An off-centre donor in a parabolic wire and a parallel magnetic field

The confinement has ω_x = 0.5 and ω_y = 0.5, and B = 0.5 lies along z. In effective atomic units and without spin, H = ½(p + A)² + 0.125(x − 0.5)² + 0.125y² − 1/r, with A = (−0.25y, 0.25x, 0). Enclose E, the lowest level with even parity under z → −z, in the 3D continuum.

Bounds, including intermediate ones, are rounded outwards (lower ones down, upper ones up). Gaps and percentages come from the printed numbers.

Expanded, H = H₀ − 1/r with H₀ = ½p² + (5/32)ρ² − 0.125x + 0.25L_z + 0.03125, where ρ² = x² + y². Its normal modes have Ω⁴ − 0.75Ω² + 0.0625 = 0, or Ω = 0.3090 and 0.8090, and motion along z is free. So its spectrum in the sector starts at E₀ ≈ 0.5590.

By the diamagnetic inequality, 0.425(p + A)² − 1/r ≥ −0.5/0.85. The rest of H is at least 0.1972, so E ≥ −0.3911. Giving 0.35p² to the attraction puts its level n = 1 at −0.5/0.7. Then H₀ − 0.35p² has Ω⁴ − 0.3125Ω² + 1/1024 = 0, or Ω = 0.05619 and 0.5562; and a classical minimum of −0.04375, so it's at least 0.2624. Together, E ≥ −0.4519. From above, the trial function e^(−λr) with nℓ, m = 1s, 0 has ⟨H⟩ = 0.5λ² − λ + 0.03125 + 0.3125/λ², and λ = 1.3 gives E ≤ −0.2388.

To prove E ≥ ε, show that H − ε has no negative eigenvalue. For a share t of the kinetic energy, write H − ε = [t(p² + λ²)/2 − 1/r] + W. The bracket is diagonal in the Sturmians, which are Coulomb functions with the common exponent λ and ⟨1/r⟩ = 1. Its entries are tλn − 1, with n = radial nodes + ℓ + 1, so only the first few are negative. If W ≥ 0, then W ≥ WP(PWP)⁻¹PW for any projector P (Aronszajn), and with P on a few Sturmians that leaves a finite matrix. For one function φ, with w = ⟨s, Wφ⟩ on each Sturmian s, the determinant changes sign, so that one negative eigenvalue is lifted, if ⟨φ, Wφ⟩ + Σw²/(tλn − 1) < 0. Sturmians left out of a table have w = 0.

Take t = 0.57, λ = 1.5 and ε = −0.294. Then H₀ − 0.285p² has Ω⁴ − 0.39375Ω² + 0.005166 = 0, or Ω = 0.11657 and 0.61657; and a classical minimum of −0.015489, so it's at least 0.35108. That is at least ε + tλ²/2 = 0.34725, so W ≥ 0. For the single Sturmian φ with nℓ, m = 1s, 0, which L_z annihilates,
  Wφ = [0.645/r − 0.79975 + (5/32)ρ² − 0.125x]φ.
The table has each operator's element between s and φ at λ = 1. By scaling, w is their sum with the weights −0.79975/1.5 ≈ −0.53317, 0.15625/1.5³ ≈ 0.046296 and −0.125/1.5² ≈ −0.055556, plus 0.645 for s = φ.
s (nℓ, m) | overlap | ρ² | x | w | tλn − 1 | w²/(tλn − 1)
1s, 0 | 1 | 2 | 0 | 0.20442 | −0.145 | −0.28819
2s, 0 | −√2/2 | −3√2 | 0 | 0.18059 | 0.71 | 0.045933
2p, 1 | 0 | 0 | −1 | 0.055556 | 0.71 | 0.0043471
2p, −1 | 0 | 0 | 1 | −0.055556 | 0.71 | 0.0043471
3s, 0 | 0 | 2√3 | 0 | 0.16037 | 1.565 | 0.016434
3p, 1 | 0 | 0 | 1/2 | −0.027778 | 1.565 | 4.93e-4
3p, −1 | 0 | 0 | −1/2 | 0.027778 | 1.565 | 4.93e-4
3d, 0 | 0 | −√6 | 0 | −0.11340 | 1.565 | 0.0082170
4s, 0 | 0 | −1 | 0 | −0.046296 | 2.42 | 8.86e-4
4d, 0 | 0 | 1 | 0 | 0.046296 | 2.42 | 8.86e-4
The last column and ⟨φ, Wφ⟩ = 0.20442 add up to −0.0017 < 0. That lifts the bracket's only negative entry, so E ≥ −0.294.

Now P takes all Sturmians with n ≤ N. The upper bound is Rayleigh–Ritz's in the same shells, with its own λ, and both are checked in interval arithmetic.
N | functions | λ | t | lower | upper | gap/binding | seconds, given λ
1 | 1 | 1.5 | 0.57 | −0.293 | −0.238 | 0.066 | 0.03
2 | 4 | 1.9 | 0.394 | −0.2840 | −0.261 | 0.028 | 0.05
3 | 10 | 1.5 | 0.56 | −0.2783 | −0.2735 | 0.0057 | 0.03
5 | 35 | 1.5 | 0.56 | −0.27669 | −0.27617 | 6.2e-4 | 0.05
7 | 84 | 2 | 0.359 | −0.276385 | −0.276348 | 4.4e-5 | 0.1
10 | 220 | 2.5 | 0.24 | −0.27636210 | −0.27636131 | 9.5e-7 | 0.3
With E₀ ≈ 0.559016994, the binding energy obeys 0.83537830 ≤ E₀ − E ≤ 0.83537910, and relative gaps use its lower end. The earlier lower bounds fall short of the best upper one by 14% (diamagnetic inequality), 21% (shared kinetic energy) and 2.1% (one-function projection).

Perturbation theory from −1/2 adds 0.34375 at first order, and −0.3499 (ℓ = 0), −9/256 (ℓ = 1) and −125/1536 (ℓ = 2) at second order. Its total, −0.623, is below the best lower bound by 41% of the binding energy.

Keeping only the lowest angular momenta, at N = 7 and the same λ, with t searched afresh:
max ℓ | its weight in ψ at N = 10 (uncertified) | lower | upper
0 | 0.9812 | −0.2850 | −0.258
1 | 0.0104 | −0.2798 | −0.2672
2 | 0.0079 | −0.27667 | −0.27561
3 | 2.6e-4 | −0.27652 | −0.27600
4 | 1.9e-4 | −0.276400 | −0.276309

The best Ritz function's moments (uncertified), with the first trial's in brackets, are ⟨1/r⟩ ≈ 1.21 (1.30), ⟨x²⟩ ≈ 0.536 (0.592), ⟨y²⟩ ≈ 0.506 (0.592), ⟨z²⟩ ≈ 0.735 (0.592), ⟨x⟩ ≈ 0.143 (0) and ⟨L_z⟩ ≈ −0.00545 (0).

Varying the offset, which leaves E₀ the same:
offset | binding at least | at most
0.05 | 0.85757 | 0.85761
0.3 | 0.84970 | 0.84974
0.5 | 0.83537 | 0.83538
0.65 | 0.82000 | 0.82005

The sector's lowest level of H + gx is concave in g, and its slope is the mean ⟨x⟩. So the chords between lower bounds at ±g and E ≤ −0.27636131 enclose that mean.
g | lower at g | lower at −g | mean ≥ | ≤
0.04 | −0.27159684 | −0.28303598 | 0.119 | 0.167
0.004 | −0.27580100 | −0.27694226 | 0.1400 | 0.1453
0.0004 | −0.27630513 | −0.27641926 | 0.1404 | 0.1449